Error bounds on the dipole moment μ_z of the cyclohexadienyl radical

The cyclohexadienyl radical, C₆H₇, has the SMILES C1=C[CH]C=CC1, whose order numbers its heavy atoms. Its heavy atoms are held planar, with these (x, y, z) in Å and their images under x → −x and y → −y: C1 (0, −1.26, 0.53), C2 (0, −1.23, −0.83), C3 (0, 0, −1.55), C6 (0, 0, 1.36), H on C6 (−0.87, 0, 2.05). The other hydrogens lie on the outer bisectors, with C–H = 1.09 Å. π means odd in x. Ĥ is the Coulomb Hamiltonian of 7 π electrons (36 more are frozen) in 7 orbitals: π₁² π₂² π₃² π₄¹ of Hartree–Fock (ROHF) in cc-pVDZ, and the 3 virtual π combinations closest to the STO-3G space. Its rounded integrals define a finite-basis problem, not the continuum one. Energies are in mEh, with totals counted from E(ROHF) = −231.241 Eh. The spin-averaged Fock levels are π₁ −579 (46% on C6), π₂ −424 (23% each on C2 and C4), π₃ −352, π₄ −87 (59% on C3), π₅ 275, π₆ 387 (23% each on C2 and C4) and π₇ 652 (47% on C6). Percentages are uncertified weights of orbitals on atoms and, below, of vectors in excitations i → a of the ROHF determinant (only the largest are listed).

ψ is the lowest of 404 ²B₁ states (in C₂v), and A is the dipole moment μ_z, Σqz over all charges q, about the centre of nuclear charge (in D). Operators are projected on these states. Enclose ⟨A⟩ in ψ from the means E, a and standard deviations σ, Δ of Ĥ, A in trial states φ: configuration interaction truncated by excitation rank. A sharp floor under the second level may be used. Bounds are rounded outwards. Widths are taken from the printed bounds; other table entries, intermediate steps and diagnostics use unrounded values.

As an exception, ratios quoted in the text come from the printed numbers. Bounds on sin θ and the margin after ± are rounded up, and the worst-case cos θ down.

The one-electron matrix of A has the rounded eigenvalues −10.59, −6.69, −2.95, −2.75, 3.45, 3.5, 7.12, and the frozen electrons add 9.02. Filling the unrounded ones from either end with 4 up spins and 3 down spins gives A₋ = −34.2 ≤ A ≤ A₊ = 34.4. Shell by shell, ROHF gives 9.018 (frozen electrons) − 2×6.993 (π₁) + 2×0.951 (π₂) + 2×0.268 (π₃) + 2.862 (π₄) ≈ 0.33. The determinant's Δ² = 2×3.23² (π₃ → π₅) + 3.98² (π₂ → π₄) + 3.68² (π₄ → π₆) + 2×1.60² (π₂ → π₆) + 2×1.33² (π₁ → π₇) + 2×0.693² (π₂ → π₇) + … ≈ 7.78², and its σ² = 232² is 15% π₂ π₃ → π₅ π₆, 14% π₁² → π₇² and 11% π₃² → π₅². The second ²B₁ level (51% π₂ → π₄), rounded down, is β = 114. A verified Cholesky factorization of Ĥ − β plus a rank-one term proves that only ψ lies below it (this step needs the whole matrix, and is not timed below).

Write ψ = φ cos θ + χ sin θ, with χ ⊥ φ. Any admixture of levels above β adds to the spread of φ's energy, so (Temple, Eckart) tan θ ≤ σ/(β − E), which for CISD is 73.90/(114 + 64.6): at worst, sin θ = 0.3824 and cos θ = 0.9239. If B ⪰ 0 has mean b in φ, Cauchy–Schwarz gives ⟨B⟩ ≥ ⟨ψ|B|φ⟩²/b ≥ (b cos θ − Δ sin θ)²/b for a positive bracket (Weinhold). Here a = 0.36 and Δ = 6.313. For B = A + 34.2 the bracket is 34.56×0.9239 − 6.313×0.3824 = 29.52, so ⟨A⟩ ≥ −34.2 + 29.52²/34.56 ≈ −9.0. For B = 34.4 − A the bracket is 34.04×0.9239 − 6.313×0.3824 = 29.04, so ⟨A⟩ ≤ 34.4 − 29.04²/34.04 ≈ 9.7. Without Δ, the bound a ± (A₊ − A₋) sin θ = 0.36 ± 26.3 is 2.8 times as wide.

The same steps for each trial state, with the milliseconds taken to find it, give:
φ | dimension | ms | E | σ | a | Δ | sin θ ≤ | lower | upper
ROHF | 1 | <0.1 | 0.0 | 232 | 0.33 | 7.78 | 0.898 | −32.3 | 32.6
CIS | 15 | 0.3 | −19.2 | 215 | 0.44 | 7.10 | 0.850 | −29.9 | 30.3
CISD | 89 | 0.6 | −64.6 | 73.9 | 0.36 | 6.31 | 0.383 | −9.0 | 9.7
CISDT | 239 | 3 | −67.0 | 51.1 | 0.37 | 6.17 | 0.272 | −5.4 | 6.1
CISDTQ | 361 | 6 | −68.3 | 10.0 | 0.36 | 6.12 | 0.0549 | −0.5 | 1.2
CISDTQ5 | 399 | 9 | −68.4 | 5.01 | 0.36 | 6.12 | 0.0275 | 0.00 | 0.73

Every interval contains the ROHF value, 0.331, so the direction of the correlation shift is not decided. The width at CISDTQ5 is 22 times 0.0331, the distance from ROHF's 0.3314 to the uncertified true 0.3645.

Diagonalization (uncertified) gives E₀ = −68.37 and ⟨A⟩ = 0.364, and locates the slack. For some of the trial states, the table compares the bound on sin θ that an exact E₀ would allow with the true value, and then shows what the error χ is made of and how much it changes ⟨A⟩:
φ | E − E₀ | Eckart's √((E − E₀)/(β − E₀)) | true sin θ | χ | unsigned cosine of χ and (A − a)φ | linear term, sin 2θ ⟨χ, Aφ⟩ | ⟨A⟩ − a
CISD | 3.8 | 0.15 | 0.058 | 64% triples | 0.0060 | 0.0044 | 0.0038
CISDT | 1.4 | 0.087 | 0.028 | 91% quadruples | 0.013 | −0.0046 | −0.0049
CISDTQ | 0.036 | 0.014 | 0.0036 | 80% 5-fold excitations | 0.0014 | 6.1×10⁻⁵ | 6.1×10⁻⁵
CISDTQ5 | 0.0077 | 0.0065 | 0.0015 | 99% 6-fold excitations | 0.0017 | −3.2×10⁻⁵ | −3.4×10⁻⁵

At CISDT, the bound on sin θ is 9.7 times the truth: it allows for an error only 182 above E₀, while the root-mean-square excitation is 1800. For CISDT, (A − a)φ is 91% singles and χ mainly quadruples, and taking the two as parallel overstates the linear term 77-fold.

With CISDTQ5's sin θ ≤ 0.0275, other observables are bounded too:
observable | range | ROHF | a | Δ | lower | upper
occupation of π₅, the number of electrons in that orbital | [0, 2] | 0 | 0.087 | 0.342 | 0.068 | 0.107
kinetic energy, ½Σp² over the 7 active electrons (in Eh) | [6.6, 14.58] | 6.928 | 7.101 | 0.844 | 7.055 | 7.153